Hydrogen in a spherical cavity with a harmonic potential and a Robin wall: Temple and Lehmann bounds

In atomic units, H = −½∇² − 1/r + 0.03125r² acts in the 3D continuum region r < 2, with ∂ψ/∂r = −ψ at r = 2. Enclose E, the second level with ℓ = 2. Levels are counted within that sector.

Bounds, including intermediate ones, are rounded outwards (lower ones down, upper ones up). Gaps and percentages come from the printed numbers.

If E < ρ ≤ E₃, the third level, then (H − E)(H − ρ) ≥ 0. That gives Temple's E ≥ ⟨H⟩ − variance/(ρ − ⟨H⟩) whenever ⟨H⟩ < ρ. A polynomial with two nodes whose local energy Hψ/ψ is proved to exceed 13.55 shows that E₃ does too. Rounding down, take ρ = 13.5.

Put r = 2x and write the radial function as r² f(x). On 0 < x < 1,
  Hf = [−x f″ − 6f′ − (4 − x³)f]/(8x).
The measure is x⁶ dx, and f needs f′(1) = −4f(1). The first three basis functions are
  f₁ = 5 − 4x,  Hf₁ = (1/2)/x + 2 + (5/8)x² − ½x³
  f₂ = 6x − 5x²,  Hf₂ = −(9/2)/x + 23/4 + (5/2)x + (3/4)x³ − (5/8)x⁴
  f₃ = 7x² − 6x³,  Hf₃ = −49/4 + (29/2)x + 3x² + (7/8)x⁴ − (3/4)x⁵
i, j | ⟨fᵢ, fⱼ⟩ | ⟨fᵢ, Hfⱼ⟩ | ⟨Hfᵢ, Hfⱼ⟩
1, 1 | 22/63 | 3263/5544 | 1524709/1441440
1, 2 | 11/36 | 5893/11088 | 443849/411840
2, 2 | 3/11 | 37085/72072 | 347663/262080
1, 3 | 134/495 | 24919/51480 | 1577731/1441440
2, 3 | 27/110 | 22241/45045 | 34815731/23063040
3, 3 | 32/143 | 2309/4680 | ≈1.85228527

The 2×2 secular equation ε² − 8.22499ε + 10.8770 ≈ 0 has roots 1.6558 and 6.5693 (rounded up), so E ≤ 6.5693. Lehmann's vector, which maximizes the Temple bound, is near
  f = 13f₁ − 15f₂ = 65 − 142x + 75x²,
  Hf = 74/x − 241/4 − (75/2)x + (65/8)x² − (71/4)x³ + (75/8)x⁴,
with ⟨H⟩ = 574181/87412 ≈ 6.569 and variance 3.788. Subtracting 3.788/6.931 ≈ 0.547 gives E ≥ 6.022.
The 3×3 secular equation ε³ − 22.58531ε² + 127.3065ε − 153.3804 ≈ 0 has roots 1.6553, 6.3596 and 14.571 (rounded up), so E ≤ 6.3596. Lehmann's vector is near
  f = 14f₁ − 25f₂ + 10f₃ = 70 − 206x + 195x² − 60x³,
  Hf = (239/2)/x − 953/4 + (165/2)x + (155/4)x² − (103/4)x³ + (195/8)x⁴ − (15/2)x⁵,
with ⟨H⟩ = 210407/33040 ≈ 6.368 and variance 0.7186. Subtracting 0.7186/7.132 ≈ 0.101 gives E ≥ 6.267.

More polynomials close the gap, which is given relative to Δ = E₃ − E ≈ 7.24:
functions | Ritz upper | Temple with Ritz's vector | Lehmann lower | gap/Δ | seconds
2 | 6.57 | 6.02 | 6.02 | 0.076 | 0.002
3 | 6.360 | 6.260 | 6.277 | 0.011 | 0.003
4 | 6.3247 | 6.3077 | 6.3180 | 9.3e-4 | 0.005
5 | 6.32206 | 6.32122 | 6.32165 | 5.7e-5 | 0.005
7 | 6.3219495 | 6.3219477 | 6.3219481 | 1.9e-7 | 0.009
9 | 6.3219493664 | 6.3219493648 | 6.3219493652 | 1.7e-10 | 0.01

At ρ = 13.5, raising the lower bound from 6.277 to 6.3219493652 closes 54% of the 3-function gap.

Local-energy bounds on the same level as the outer wall moves:
outer wall's r | lower | upper
1.4 | 13.0582 | 13.0583
1.8 | 7.8312 | 7.8313
2 | 6.3219 | 6.3220
2.6 | 3.7264 | 3.7265